Free fermions in disguise: an open chain of five spins with multi-spin terms

Each site has a spin ½ with Pauli matrices X, Y, Z, and a string is a product of these. Enclose the lowest eigenvalue E₀ of
  (a) H = −X₁ − Z₁X₂ − 2Z₂X₃ − 2Z₂Z₃X₄ − Z₄X₅
  (b) H = −2X₁ − Z₁X₂ − 3Z₂X₃ − 2Z₂Z₃X₄ − 3Z₄X₅
  (c) H = −3X₁ − Z₁X₂ − 2Z₂X₃ − 3Z₂Z₃X₄ − Z₄X₅
  (d) H = −X₁ − Z₁X₂ − Z₂X₃ − Z₂Z₃X₄ − Z₄X₅

Bounds, including intermediate ones, are rounded outwards (lower ones down, upper ones up). Percentages come from the rounded numbers as printed.

(a) A sum Σ aP of mutually anticommuting strings squares to Σ a², so it is at least −√(Σ a²). Splitting the terms into such groups,
  −Z₁X₂ − 2Z₂X₃ − 2Z₂Z₃X₄ ≥ −√(1 + 4 + 4) = −3
  −X₁ − Z₄X₅ ≥ −2 (term by term)
and E₀ ≥ −5.

Among earlier terms, the j-th anticommutes with just those from number k on, where k = 1, 2, 2, 4 for j = 2 to 5. As k never falls, the anticommutation graph is a unit interval graph, with no claw and no chordless cycle beyond triangles. By the theorem of Fendley and of Elman, Chapman and Flammia, the levels are then all the sums Σ ±ε, where the 1/ε² are the roots of Q(u), the sum over commuting subsets of terms of Π(−u·coefficient²). Let Qⱼ be Q for the first j terms. A subset either omits the j-th term or omits its neighbours. From Q₀ = 1,
  Q₁ = Q₀ − uQ₀ = 1 − u
  Q₂ = Q₁ − uQ₀ = 1 − 2u
  Q₃ = Q₂ − 4uQ₁ = 1 − 6u + 4u²
  Q₄ = Q₃ − 4uQ₁ = 1 − 10u + 8u²
  Q₅ = Q₄ − uQ₃ = 1 − 11u + 14u² − 4u³
So x = ε² is a root of x³ − 11x² + 14x − 4 = (x − 1)(x² − 10x + 4):
  ε² = 1, so ε = 1
  ε² = 5 − √21, so 0.646 < ε < 0.647
  ε² = 5 + √21, so 3.095 < ε < 3.096

Hence E₀ ≥ −0.647 − 1 − 3.096 = −4.743 and E₀ ≤ −4.741, with a gap of at least 1.292 to the next distinct level. Numerically (uncertified) E₀ ≈ −4.7417, so the first bound was 5.4% too low.

(b) Grouping the terms,
  −Z₁X₂ − 3Z₂X₃ − 2Z₂Z₃X₄ ≥ −√(1 + 9 + 4) = −√14
  −2X₁ − 3Z₄X₅ ≥ −5 (term by term)
and E₀ ≥ −5 − √14 ≥ −8.7417.

From Q₀ = 1,
  Q₁ = Q₀ − 4uQ₀ = 1 − 4u
  Q₂ = Q₁ − uQ₀ = 1 − 5u
  Q₃ = Q₂ − 9uQ₁ = 1 − 14u + 36u²
  Q₄ = Q₃ − 4uQ₁ = 1 − 18u + 52u²
  Q₅ = Q₄ − 9uQ₃ = 1 − 27u + 178u² − 324u³
So x = ε² is a root of x³ − 27x² + 178x − 324:
  1.77 < ε < 1.78, where it goes from about −0.60 to 0.74
  2.37 < ε < 2.38, where it goes from about 1.2 to −0.30
  4.26 < ε < 4.27, where it goes from about −9.1 to 6.9

Hence E₀ ≥ −1.78 − 2.38 − 4.27 = −8.43 and E₀ ≤ −8.400, with a gap of at least 3.54 to the next distinct level. Numerically E₀ ≈ −8.4182, so the first bound was 3.8% too low.

(c) Grouping the terms,
  −Z₁X₂ − 2Z₂X₃ − 3Z₂Z₃X₄ ≥ −√(1 + 4 + 9) = −√14
  −3X₁ − Z₄X₅ ≥ −4 (term by term)
and E₀ ≥ −4 − √14 ≥ −7.7417.

From Q₀ = 1,
  Q₁ = Q₀ − 9uQ₀ = 1 − 9u
  Q₂ = Q₁ − uQ₀ = 1 − 10u
  Q₃ = Q₂ − 4uQ₁ = 1 − 14u + 36u²
  Q₄ = Q₃ − 9uQ₁ = 1 − 23u + 117u²
  Q₅ = Q₄ − uQ₃ = 1 − 24u + 131u² − 36u³
So x = ε² is a root of x³ − 24x² + 131x − 36:
  0.53 < ε < 0.54, where it goes from about −1.1 to 0.18
  2.79 < ε < 2.8, where it goes from about 1.2 to −2.2
  3.98 < ε < 3.99, where it goes from about −8.3 to 1.7

Hence E₀ ≥ −0.54 − 2.8 − 3.99 = −7.33 and E₀ ≤ −7.300, with a gap of at least 1.06 to the next distinct level. Numerically E₀ ≈ −7.3203, so the first bound was 5.8% too low.

(d) Grouping the terms,
  −Z₁X₂ − Z₂X₃ − Z₂Z₃X₄ ≥ −√(1 + 1 + 1) = −√3
  −X₁ − Z₄X₅ ≥ −2 (term by term)
and E₀ ≥ −2 − √3 ≥ −3.7321.

From Q₀ = 1,
  Q₁ = Q₀ − uQ₀ = 1 − u
  Q₂ = Q₁ − uQ₀ = 1 − 2u
  Q₃ = Q₂ − uQ₁ = 1 − 3u + u²
  Q₄ = Q₃ − uQ₁ = 1 − 4u + 2u²
  Q₅ = Q₄ − uQ₃ = 1 − 5u + 5u² − u³
So x = ε² is a root of x³ − 5x² + 5x − 1 = (x − 1)(x² − 4x + 1):
  ε² = 1, so ε = 1
  ε² = 2 − √3, so 0.517 < ε < 0.518
  ε² = 2 + √3, so 1.931 < ε < 1.932

Hence E₀ ≥ −0.518 − 1 − 1.932 = −3.45 and E₀ ≤ −3.448, with a gap of at least 1.034 to the next distinct level. Numerically E₀ ≈ −3.4495, so the first bound was 8.2% too low.